A one-dimensional complex A₄B with contact forces

The real line holds four bosons A of mass 5 and charge −1 and one particle B of mass 9 and charge 6. H = Σpᵢ²/2mᵢ + Σgᵢⱼδ(xᵢ − xⱼ) over ten pairs (ħ = 1), with the charges' products g(AA) = 1 and g(AB) = −6. Is A₄B stable, and where is the bottom E of its spectrum?

Decimal bounds, including those on the margin of stability, are rounded outwards (lower ones down, upper ones up). Percentages come from the printed bounds.

A pair of reduced mass μ has the cusp exp(−κ|x|), with κ = −μg: κ(AA) = −1 × 5/2 = −5/2 and κ(AB) = 6 × 45/14 = 135/7. So AB is bound at −½ × 135/7 × 6 = −405/7.

Hall–Post: the internal kinetic energy is the sum of the pairs' relative ones with weights (mᵢ + mⱼ)/29, and each weight divides that pair's energy. Dropping the AA repulsion leaves E ≥ −4 × (405/7)/(14/29) = −23490/49 ≥ −479.3878.

Barta: E is at least the least Hψ/ψ of any positive ψ. The product ψ of the ten cusps cancels every δ, and decays in each gap at the rate a = Σκ of the pairs spanning it. With vᵢ = −∂ᵢ ln ψ/mᵢ, the three orderings up to reflection have
ordering | a | v | Hψ/ψ = −Σ½mv² | probability
AAAAB | 165/14, 200/7, 705/14, 540/7 | −33/14, −47/14, −61/14, −75/14, 60/7 | −5445/392 − 11045/392 − 18605/392 − 28125/392 − 16200/49 = −48205/98 | 220/2929
AAABA | 165/14, 200/7, 705/14, 165/14 | −33/14, −47/14, −61/14, 30/7, 33/14 | −5445/392 − 11045/392 − 18605/392 − 4050/49 − 5445/392 = −2605/14 | 1440/2929
AABAA | 165/14, 200/7, 200/7, 165/14 | −33/14, −47/14, 0, 47/14, 33/14 | −5445/392 − 11045/392 − 11045/392 − 5445/392 = −8245/98 | 1269/2929
The least value, in AAAAB, proves E ≥ −48205/98 ≥ −491.8878. The probabilities go as 1/Πa, halved for AABAA with no separate mirror image, and averaging gives E ≤ −33305/202 ≤ −164.8762.

The v need not be a gradient. Squaring ∂ᵢ + mᵢvᵢ proves E ≥ −max Σ½mv² whenever the separation speeds of two neighbours, before and after their exchange, add up to at least −2g: −2 for AA and 12 for AB. The optimum rounds to this, with v reversed and negated in mirror images.
ordering | v | Σ½mv²
AAAAB | −0.9, −1.9, −2.9, −3.9, 5.33 | 197.94005
AAABA | −2.41, −3.41, −4.41, 2.67, 5.44 | 198.2748
AABAA | −3.92, −4.92, 0, 4.92, 3.92 | 197.864
In AAABA, for instance, AA has 2 × (−1) = −2, AB has 7.08 + 4.92 = 12 with AABAA and BA has 2.77 + 9.23 = 12 with AAAAB. Hence E ≥ −198.2748.

For an upper bound, let the rate in a gap depend freely on the two groups that it separates: a = 17.5 for A–A₃B, 63.3 for B–A₄, 35.1 for A₂–A₂B and 50.6 for AB–A₃.
ordering | probability | v | Σ½mv² | contacts Σga
AAAAB | 0.1384 | −3.5, −3.52, −3.1, −2.54, 211/30 | 324.4 | 17.5 + 35.1 + 50.6 − 379.8 = −276.6
AAABA | 0.5007 | −3.5, −3.52, −3.1, 331/90, 3.5 | 177.1 | 17.5 + 35.1 − 303.6 − 105 = −356
AABAA | 0.3609 | −3.5, −3.52, 0, 3.52, 3.5 | 123.2 | 17.5 − 210.6 − 210.6 + 17.5 = −386.2
The unrounded entries give E ≤ −177.8669, and sums of 3, 8 and 24 such functions, with identical particles told apart and then symmetrized, give −182.3160, −183.9409 and −184.3365 (11 s).

Against E ≤ −184.3365, relative gaps are 160% for Hall–Post, 167% for Barta and 7.5% for the unrounded v, whose bound is −198.0756 (10 ms). Dropping the AA repulsion lowers that to −250.516. Uncertified, the optimum's multipliers (and the trial state) give probability 0.466 (0.494) to AAABA, 0.270 (0.326) to AABAA and 0.264 (0.180) to AAAAB, while ⟨δ⟩ is 7.03 (8.42) for AA and 18.26 (17.46) for AB.

The same bound on the fragments gives thresholds of at least −157.3882 for A + A₃B, at least −110.6375 for A₂ + A₂B, −405/7 for AB + A₃ and 0 for B + A₄. So A₄B is stable, by at least 26.9483, or about 15% of |E|.